Rydberg blockade on a 19-site patch of the kagome lattice, at detuning Δ = 6

19 atoms sit on a triangular grid of spacing 1 (dots are empty):
 .   .   .   1   .   .
   .   2   3   4   .
 5   .   6   .   7   .
   8   9  10  11  12
 .  13   .  14   .  15
   .  16  17  18   .
 .   .  19   .   .   .
A radius of 1.9 blockades 50 pairs. No such pair may be doubly excited. In units of half the Rabi frequency, H = −Σ σˣᵢ − Δk on the allowed configurations, where k counts excited atoms and Δ = 6. Bound the lowest energy E₀.

Bounds, including those on Hψ/ψ, ⟨k⟩ and the cliques' levels, are rounded outwards (lower ones down, upper ones up). Widths come from the printed bounds.

Keeping the blockade only inside the cliques {1,4}, {2,6}, {3,7,10}, {5,8}, {9,13,16}, {11,12,15}, {14}, {17,18,19} enlarges the space, which can only lower the energy. Each clique is then a superatom whose drive grows as √size, with lowest level −(6 + √(36 + 4×3))/2 > −6.465, −(6 + √(36 + 4×2))/2 > −6.317 and −(6 + √(36 + 4×1))/2 > −6.163, so E₀ ≥ −4×6.465 − 3×6.317 − 6.163 = −50.974.

Off-diagonal elements are ≤ 0, so E₀ ≥ min Hψ/ψ for any ψ > 0 (Barta). The N(k) configurations with k excitations leave at most F(k) atoms free to be excited. Take ψ = 2.6ᵏ. Then Hψ/ψ (last column) is lowest for an excited set that leaves the most free:
k | N | such a set | its free atoms | F | −k/2.6 − 6k − 2.6F ≥
0 | 1 | {} | {1…19} | 19 | −49.4
1 | 19 | {1} | {5…19} | 15 | −45.39
2 | 121 | {1,5} | {6,7,10…19} | 12 | −43.97
3 | 325 | {1,5,6} | {7,12…19} | 9 | −42.56
4 | 382 | {1,5,6,7} | {13…19} | 7 | −43.74
5 | 198 | {1,5,6,7,15} | {13,14,16,17,19} | 5 | −44.93
6 | 55 | {1,5,6,7,13,14} | {15,19} | 2 | −43.51
7 | 9 | {1,5,6,7,13,14,15} | {19} | 1 | −47.3
8 | 1 | {1,5,6,7,13,14,15,19} | {} | 0 | −51.08
So this ψ gives E₀ ≥ −51.08. From above, ψ = 7.8ᵏ weights the rows by N×60.84ᵏ, mostly k = 6 (1.3%), k = 7 (12.7%) and k = 8 (85.9%). The unrounded weights give ⟨k⟩ ≥ 7.8449, so E₀ ≤ −(6 + 2/7.8)⟨k⟩ ≤ −49.08.

Now let ψ be any function of k. Barta gives E₀ ≥ −49.32 if every ratio r(k) = ψ(k+1)/ψ(k) has F(k)r(k) ≤ 49.32 − 6k − k/r(k−1). Rounding each down:
  r(0) = 49.32/19 → 2.595
  r(1) = (49.32 − 6 − 1/2.595)/15 → 2.862
  r(2) = (49.32 − 12 − 2/2.862)/12 → 3.051
  r(3) = (49.32 − 18 − 3/3.051)/9 → 3.37
  r(4) = (49.32 − 24 − 4/3.37)/7 → 3.447
  r(5) = (49.32 − 30 − 5/3.447)/5 → 3.573
  r(6) = (49.32 − 36 − 6/3.573)/2 → 5.82
  r(7) = (49.32 − 42 − 7/5.82)/1 → 6.117
and finally 49.32 − 48 − 8/6.117 ≈ 0.012 ≥ 0. This is a tridiagonal eigenproblem with squared off-diagonals (k+1)F(k) = 19, 30, 36, 36, 35, 30, 14, 8. Rayleigh's upper bound replaces F(k) by its mean (k+1)N(k+1)/N(k), giving 19, 2²×121/19 ≈ 25.5, 3²×325/121 ≈ 24.2, 4²×382/325 ≈ 18.8, 5²×198/382 ≈ 13.0, 6²×55/198 ≈ 10.0, 7²×9/55 ≈ 8.02, 8²×1/9 ≈ 7.11.

Or each excited atom brings its own factor:
atoms | neighbours | factor | true occupation ≈
1, 19 | 1: {2,3,4} | 5.3 | 0.97
5, 15 | 5: {2,8,9} | 5.3 | 0.97
8, 12 | 8: {5,6,9,13} | 0.93 | <0.0001
2, 18 | 2: {1,3,5,6,9} | 0.93 | <0.0001
4, 16 | 4: {1,3,6,7,11} | 0.93 | <0.0001
7, 13 | 7: {3,4,10,11,12} | 5.3 | 0.97
3, 17 | 3: {1,2,4,6,7,10} | 0.16 | <0.0001
6, 14 | 6: {2,3,4,8,9,10,11} | 5.3 | 0.97
9, 11 | 9: {2,5,6,8,10,13,14,16} | 0.16 | <0.0001
10 | 10: {3,6,7,9,11,13,14,17} | 0.93 | <0.0001
Of the 1111 configurations, none is worse than the first of these three:
  none excited, all free: −8×5.3 − 7×0.93 − 4×0.16 ≥ −49.550
  {2,4,8,10,12,16,18} excited, none free: −42 − 7/0.93 ≥ −49.527
  {1,5,6,7,13,14,15,19} excited, none free: −48 − 8/5.3 ≥ −49.510
So E₀ ≥ −49.550, against −51.08 with one factor.

Barta's and Rayleigh's bounds, each optimized separately, with parameters counted after symmetry and widths relative to the 1.298232 that driving provably gains below −48:
  ψ(k), from the two tridiagonal eigenvalues (8 parameters): [−49.3102, −49.1004], 16%
  a factor per excited atom (10 parameters, 0.1 s): [−49.5109, −49.2982], 16%
  × a function of k (17 parameters): [−49.29906, −49.29823], 0.064%
  × a factor per free atom (27 parameters, 0.2 s): [−49.298273, −49.298231], 0.0032%
  × pair factors at distance 2 in the blockade graph (66 parameters, 0.7 s): [−49.298238, −49.298232], <0.001%
  eigenvector (all 1111 configurations): [−49.298233, −49.298232]

Eigenvectors also give E₀ ≥ −47.3517 at Δ = 5.75 and −51.2489 at 6.25. By concavity in Δ, the ground state's ⟨k⟩ lies between 4(49.298232 − 47.3517) = 7.786128 and 4(51.2489 − 49.298232) = 7.802672. So a measurement finds the one maximum independent set with probability ≥ ⟨k⟩ − 7 ≥ 0.786128 (numerically 0.81).